Band bottom of a centred rectangular array of quantum dots with plane group c2mm

A particle in the infinite continuum has H = −∇²/(4π²) + V. The cell is spanned by perpendicular vectors of lengths 1 and 1.5, with the extra translation (1/2, 1/2). With centres in fractional coordinates, V = −1.5 in discs of radius 0.2 centred at (0, 0.35) and (0, 0.65); and V = 0 elsewhere. Bound its least energy E₀.

Bounds are rounded outwards (lower ones down, upper ones up), and each term in a sum's upper bound is rounded up. Percentage widths come from the printed numbers.

The discs fill f = 4×π×0.2²/1.5 ≈ 0.3351 of the cell. So ⟨V⟩ ≈ −0.5027, its variance is σ² ≈ 0.5013, and −1.5 ≤ E₀ ≤ −0.502. Wave vectors are listed in the reciprocal basis, so exp(2πi G·r) is periodic for integers G = (h, j) with h + j even, and |G|² = h² + (4/9)j². The ground state is periodic, and every wave but the constant has kinetic energy t = |G|² ≥ 13/9. Temple's bound is ⟨V⟩ − σ²/(13/9 − 1.5 − ⟨V⟩) ≥ −1.63, no better than min V. Capping all those t at 13/9 lowers H to 13/9 + V minus 13/9 times the projector on the constant. So E is a lower bound if 13/9 + V − E is positive, with harmonic mean at least 13/9. At E = −0.881 that mean is 1/(0.3351/(13/9 − 0.619) + 0.6649/(13/9 + 0.881)) ≈ 1.4453.

The Fourier coefficients are V(G) = V f F S, where F = 2J₁(x)/x at x = 2π|G| × radius, and S is the mean of exp(−2πi G·r) over the centres. Let w sum |V(G)|² over a set of equivalent G, so that by Parseval the w total σ². Off the constant, H ≥ t − 1.5, so by the Schur complement any E below −1/18 with Σ w/(t − 1.5 − E) ≤ ⟨V⟩ − E is a lower bound. Try E = −0.827, with F and w calculated from unrounded values:

G | count | t | x | F | S | w | w/(t − 0.673) ≤
(1, 1) | 4 | 13/9 | 1.51 | 0.741 | −0.588 | 0.1916 | 0.2484
(0, 2) | 2 | 16/9 | 1.68 | 0.688 | −0.309 | 0.0228 | 0.0207
(2, 0) | 2 | 4 | 2.51 | 0.393 | 1 | 0.07802 | 0.0235
(1, 3) | 4 | 5 | 2.81 | 0.289 | 0.951 | 0.07649 | 0.0177
(2, 2) | 4 | 52/9 | 3.02 | 0.219 | −0.309 | 0.00465 | 0.0010
(0, 4) | 2 | 64/9 | 3.35 | 0.119 | −0.809 | 0.00469 | 0.0008
(3, 1) | 4 | 85/9 | 3.86 | −0.006 | −0.588 | 1.37×10⁻⁵ | 0.0001
(2, 4) | 4 | 100/9 | 4.19 | −0.064 | −0.809 | 0.00274 | 0.0003

The remaining 0.1203, or 24% of σ², has t ≥ 109/9 and adds at most 0.0106. The total, 0.3231, is under ⟨V⟩ − E ≥ 0.3243, so E₀ ≥ −0.827, which beats −0.881.

In real space, cut out a disc of radius 0.225 around each dot, with a free (Neumann) wall, which can only lower the energy. These don't overlap, and H ≥ 0 between them. At E = −1.203 the radial solution J₀(qr) has q ≈ 3.424, no node, and u′/u ≈ −1.247 at r = 0.2. The outer solution, with decay rate 6.891 and no slope at the wall, has the lower value −1.248 there. Joined, they make a positive u with Hu ≥ Eu, so E₀ ≥ −1.203, which is no better than −0.827.

Now keep all waves below t = Λ, and write [g] for a function's matrix in them. Schur's bound subtracts ([V²] − [V]²)/(Λ − 1.5 − E) from [V]. Capping the kinetic energy at Λ replaces [V] by [1/(Λ + V − E)]⁻¹ − Λ + E, since a positive g is at least [1/g]⁻¹. Either way, E is a lower bound if t plus that matrix has no eigenvalue below E.

waves | Λ | Ritz (upper) | Schur | capped | width/(⟨V⟩ − E₀) | time
1 | 13/9 | −0.50 | −1.03 | −0.89 | 202% | 3 ms
7 | 4 | −0.635 | −0.764 | −0.736 | 52% | 4 ms
23 | 100/9 | −0.691 | −0.706 | −0.705 | 7.3% | 5 ms
69 | 277/9 | −0.6948 | −0.6978 | −0.6977 | 1.5% | 10 ms
201 | 85 | −0.69556 | −0.69616 | −0.69616 | 0.31% | 52 ms
597 | 256 | −0.69572 | −0.69585 | −0.69585 | 0.067% | 0.6 s

So −0.69585 ≤ E₀ ≤ −0.69572. The table's percentages take ⟨V⟩ − E₀ as 0.19302. From 69 waves on, the width falls about as Λ^−1.5. The Ritz state has kinetic energy 0.18, and 59% of its weight in the discs, which fill 34%.

Second-order perturbation theory has Σw/t ≈ 0.1326 + 0.0128 + 0.0195 + 0.0153 + 0.0008 + 0.0007 + 1×10⁻⁶ + 0.0002, plus at most 0.0100. Its energy, in [−0.695, −0.684], is provably too high.

At other strengths:

V scaled by | ⟨V⟩ | capped, one wave | E₀ from 201 waves
−1 | 0.503 | 0.271 | [0.3485, 0.3489]
0.25 | −0.126 | −0.149 | [−0.1377, −0.1375]
1 | −0.503 | −0.881 | [−0.69616, −0.69556]
4 | −2.011 | −5.123 | [−4.1893, −4.1824]